A colour centre with 13 nuclei, in a field

An electron spin 1/2 has H = 300 Sᶻ + Σ A S·I (model values, MHz) with 1 × ¹⁵N (I = 1/2, A = 60), 2 × ¹³C (I = 1/2, A = 50), 1 × ¹³C (I = 1/2, A = 40), 3 × ¹³C (I = 1/2, A = 15) and 6 × ¹³C (I = 1/2, A = 2). Bound the lowest energy E at M = Sᶻ + Σ Iᶻ = −3, 0 and 2.

Bounds are rounded outwards (lower ones down, upper ones up), and the pieces' minima and the coefficients in Hψ/ψ are rounded down. Gains and percentages come from the printed bounds.

A star of bonds has no sign problem, so by Perron–Frobenius each group's total spin K is maximal in the lowest state, K = (1/2, 1, 1/2, 3/2, 3). Give each a piece A S·K + βSᶻ − μm, with m = Sᶻ + Kᶻ. These sum to H − μM if Σβ = 300 + 4μ, and then E ≥ μM + the sum of their minima. Their lower Breit–Rabi levels are −A/4 − μm − ½√(A²(K+½)² + 2Aβm + β²), or AK/2 ± β/2 − μm in the stretched states m = ±(K+½). With μ = 0, β = (103, 96, 69, 29, 3) gives E ≥ −74.601 − 82.574 − 49.878 − 29.299 − 5.191 = −241.543 at every M.

Barta's bound is E ≥ min Hψ/ψ for any ψ > 0, with the off-diagonal elements made negative. View a group as 2K qubits with n up, and take ψ = Π zⁿ. To the diagonal energy, flip-flops add −Σ|A|z(2K − n)/2 with the electron up, and −Σ|A|n/(2z) with it down.

M = −3. The basis state Sᶻ = −1/2, Kᶻ = (1/2, 1, 1/2, −3/2, −3) gives E ≤ −(300 + 60×1/2 + 50×1 + 40×1/2 − 15×3/2 − 2×3)/2 = −185.75. With μ = −17 the minima are:
  A = 60, β = 85.8, at m = 0: −15 − ½√(60² + 85.8²) ≥ −67.349
  A = 50, β = 76.2, at m = 1/2: −12.5 + 8.5 − ½√(75² + 3810 + 76.2²) ≥ −65.729
  A = 40, β = 57.3, at m = 0: −10 − ½√(40² + 57.3²) ≥ −44.941
  A = 15, β = 23.3, at m = −2 (stretched): 11.25 − 11.65 − 34 ≥ −34.400
  A = 2, β = −10.6, at m = −7/2 (stretched): 3 + 5.3 − 59.5 ≥ −51.200
So E ≥ −67.349 − 65.729 − 44.941 − 34.400 − 51.200 + 51 = −212.619. With z = (3, 3, 2.9, 0.39, 0.039), Hψ/ψ is at least:
  electron up, Σn = 3: −221.259 + 120n₁ + 100n₂ + 78n₃ + 10.425n₄ + 1.039n₅, least at (0, 0, 0, 0, 3): −218.142
  electron down, Σn = 4: −85.75 − 40n₁ − 33.334n₂ − 26.897n₃ − 26.731n₄ − 26.642n₅, least at (1, 2, 1, 0, 0): −219.315
So E ≥ −219.315 by Barta. Diagonalizing 59 states certifies [−193.2427, −193.2426], with ⟨Kᶻ⟩ ≈ (0.49, 0.98, 0.49, −1.48, −3.00).

M = 0. The basis state Sᶻ = −1/2, Kᶻ = (1/2, 1, 1/2, 3/2, −3) gives E ≤ −(300 + 60×1/2 + 50×1 + 40×1/2 + 15×3/2 − 2×3)/2 = −208.25. With μ = −2 the minima are:
  A = 60, β = 98, at m = 0: −15 − ½√(60² + 98²) ≥ −72.455
  A = 50, β = 91, at m = 1/2: −12.5 + 1 − ½√(75² + 4550 + 91²) ≥ −79.427
  A = 40, β = 65, at m = 0: −10 − ½√(40² + 65²) ≥ −48.161
  A = 15, β = 28, at m = 1: −3.75 + 2 − ½√(30² + 840 + 28²) ≥ −26.870
  A = 2, β = 10, at m = −7/2 (stretched): 3 − 5 − 7 ≥ −9.000
So E ≥ −72.455 − 79.427 − 48.161 − 26.870 − 9.000 = −235.913. With z = (2.8, 2.8, 2.8, 2.8, 1), Hψ/ψ is at least:
  electron up, Σn = 6: −263.25 + 114n₁ + 95n₂ + 76n₃ + 28.5n₄ + 2n₅, least at (0, 0, 0, 0, 6): −251.25
  electron down, Σn = 7: −85.75 − 40.715n₁ − 33.929n₂ − 27.143n₃ − 10.179n₄ − 2n₅, least at (1, 2, 1, 3, 0): −252.003
So E ≥ −252.003 by Barta. Diagonalizing 94 states certifies [−215.0802, −215.0801], with ⟨Kᶻ⟩ ≈ (0.49, 0.99, 0.50, 1.50, −3.00).

M = 2. The basis state Sᶻ = −1/2, Kᶻ = (1/2, 1, 1/2, 3/2, −1) gives E ≤ −(300 + 60×1/2 + 50×1 + 40×1/2 + 15×3/2 − 2×1)/2 = −210.25. With μ = −1 the minima are:
  A = 60, β = 99, at m = 0: −15 − ½√(60² + 99²) ≥ −72.882
  A = 50, β = 91, at m = 1/2: −12.5 + 0.5 − ½√(75² + 4550 + 91²) ≥ −79.927
  A = 40, β = 66, at m = 0: −10 − ½√(40² + 66²) ≥ −48.588
  A = 15, β = 28, at m = 1: −3.75 + 1 − ½√(30² + 840 + 28²) ≥ −27.870
  A = 2, β = 12, at m = −3/2: −0.5 − 1.5 − ½√(7² − 72 + 12²) ≥ −7.500
So E ≥ −72.882 − 79.927 − 48.588 − 27.870 − 7.500 − 2 = −238.767. With z = (3.1, 3.1, 3.1, 5.4, 47), Hψ/ψ is at least:
  electron up, Σn = 8: −627.75 + 123n₁ + 102.5n₂ + 82n₃ + 48n₄ + 48n₅, least at (0, 0, 0, 3, 5): −243.75
  electron down, Σn = 9: −85.75 − 39.678n₁ − 33.065n₂ − 26.452n₃ − 8.889n₄ − 1.022n₅, least at (1, 2, 1, 3, 2): −246.721
So E ≥ −246.721 by Barta. Diagonalizing 78 states certifies [−217.0426, −217.0425], with ⟨Kᶻ⟩ ≈ (0.49, 0.99, 0.50, 1.50, −1.00).

Each bound's distance from the upper end of E's enclosure, relative to that end's gain below the basis state. The last two bounds optimize a log ψ that is quadratic in the n's:
M | gain | pieces | Barta | quadratic, lower | quadratic, upper
−3 | 7.4926 | 259% | 348% | −193.2455 (0.039%) | −193.2423 (<0.01%)
0 | 6.8301 | 305% | 541% | −215.0852 (0.075%) | −215.0801 (<0.01%)
2 | 6.7925 | 320% | 437% | −217.41 (5.4%) | −217.0424 (<0.01%)